Onsager's lower bound for Rn⁵⁹⁺

Rn⁵⁹⁺ (cobalt-like radon) has 27 electrons and a fixed nucleus, with H = Σᵢ(−½∇ᵢ² − 86/rᵢ) + W (continuum, nonrelativistic, atomic units), where W sums 1/rᵢⱼ over 351 pairs. Bound its lowest energy E by replacing W with a one-electron potential.

Bounds are rounded outwards (lower ones down, upper ones up). Gaps and percentages come from the printed numbers.

The Hartree–Fock determinant [Ar] 3d⁹ ²D gives E ≤ −18901. Its repulsion, 2686, is a spherical Hartree energy of 2940 less X = 254 for exchange and self-interaction. Dropping W leaves hydrogenic shells with 2, 8 and 17 electrons, so E ≥ −86²(2/2 + 8/8 + 17/18) ≥ −21778.

Smear each electron into a unit cloud ∝ exp(−|x − xᵢ|²/s²). By Newton's theorem two clouds repel by at most 1/rᵢⱼ, and the 27 clouds minus any screening charge σ have positive Coulomb energy, a square that we drop. If σ is a sum of Gaussians with charges q and radii a,

W ≥ Σᵢu(rᵢ) − D,  u(r) = Σq erf(r/√(a² + s²))/r − 1/(√(2π)s),  D = ΣΣqq′/√(π(a² + a′²)).

The electrons are now independent, so E is at least the sum of the 27 lowest levels of −½∇² − 86/r + u, less D. One Gaussian, with q = 25.3, a = 0.097 and s = 0.034, makes u = 25.3 erf(r/√0.010565)/r − 1/(0.034√(2π)) and D = 25.3²/(0.097√(2π)) ≤ 2632.57. Sturm counts bound the levels from below, per electron: 1s² −3435.46, 2s² −699.26, 2p⁶ −688.92, 3s² −267.52, 3p⁶ −259.41, 3d⁹ −240.44, so E ≥ −16658.42 − 2632.57 ≥ −19291.

Mean radii run from 0.018 to 0.18, so let each electron take, at each r, the allowed s that makes u largest. Each row refits the parameters (the first four rows start from the later ones), and its gap is measured from −18901.

Gaussians in σ | total charge | allowed widths | E ≥ | gap | gap/X | seconds
1 | 25.3 | 0.034 | −19291 | 390 | 1.54 | 1
3 | 27.1 | 0.031 | −19248 | 347 | 1.37 | 0.8
3 | 26.86 | 0.02, 0.049 | −19172 | 271 | 1.07 | 0.9
3 | 27.1 | 0.016, 0.029, 0.056 | −19155 | 254 | 1.00 | 0.8
1 | 24.4 | all | −19225 | 324 | 1.28 | 0.6
2 | 26.7 | all | −19139 | 238 | 0.937 | 0.8
3 | 26.7 | all | −19135 | 234 | 0.921 | 3

Of the first row's gap, more Gaussians alone remove 11%, free widths alone 17%, and both 40%.

With the single width 0.031, (q, a) = (1, 0.033), (6.9, 0.053), (19.2, 0.14) gives D ≤ 2694.87 and, per electron, the lower bounds 1s² −3414.72, 2s² −696.42, 2p⁶ −682.82, 3s² −264.76, 3p⁶ −256.95, 3d⁹ −240.25, so E ≥ −16552.67 − 2694.87 ≥ −19248.

The last row's (q, a) = (2, 0.018), (6.6, 0.054), (18.1, 0.14) gives D ≤ 2793.40 (the unrounded sum of self-energies near 88.7, 322, 934 and cross terms near 262, 289, 898). At a few radii, with one term for each Gaussian and the smeared electron's self-energy last, adding the terms as rounded:

r | best s | u(r) | screened charge 86 − ru
0.01 | 0.012 | 97 + 133 + 145 − 33 = 342 | 82.6
0.02 | 0.014 | 79 + 128 + 144 − 28 = 323 | 79.5
0.05 | 0.024 | 39.3 + 101.4 + 138.1 − 16.6 = 262.2 | 72.9
0.1 | 0.039 | 20.0 + 63.8 + 121.2 − 10.2 = 194.8 | 66.5
0.2 | 0.071 | 10.0 + 32.9 + 84.0 − 5.6 = 121.3 | 61.7
0.5 | 0.22 | 3.99 + 13.18 + 35.96 − 1.81 = 51.32 | 60.3

Its lowest levels, beside those of the bare nucleus:

subshell | electrons | −86²/2n² | level ≥ | running sum
1s | 2 | −3698 | −3371.42 | −6742.84
2s | 2 | −925 | −689.88 | −8122.60
2p | 6 | −925 | −673.05 | −12160.90
3s | 2 | −411 | −260.63 | −12682.16
3p | 6 | −411 | −252.72 | −14198.48
3d | 9 | −411 | −238.06 | −16341.02

So E ≥ −16341.02 − 2793.40 ≥ −19135, and the gap of 234 is 1.2% of the upper bound's size and 8.7% of the repulsion. Deleting each Gaussian in turn, without refitting, costs 81, 345 and 957.

Evaluating each step in the determinant splits the gap (uncertified):

source | first row | last row
smearing | 197.6 | 104.3
square: clouds about their spherical mean | 148.0 | 126.6
square: that mean minus σ | 38.7 | 0.4
the rest: orbital relaxation, mesh and rounding | 5.7 | 2.7

The hole energy, u minus the potential of σ, stands in for exchange. Per electron:

orbital | ⟨r⟩ | s there | exchange | hole energy | ratio
1s | 0.018 | 0.014 | −30.1 | −45.8 | 1.5
2s | 0.074 | 0.031 | −12.2 | −21.3 | 1.7
2p | 0.062 | 0.027 | −12.2 | −23.8 | 2.0
3s | 0.18 | 0.064 | −5.82 | −10.7 | 1.8
3p | 0.17 | 0.060 | −5.65 | −11.4 | 2.0
3d | 0.15 | 0.054 | −5.60 | −12.3 | 2.2

Summed over the determinant's electrons, hole energies overshoot exchange by 31, 88 and 105 in shells n = 1, 2 and 3. The gap is 100% of the 3d orbital's binding energy, 234.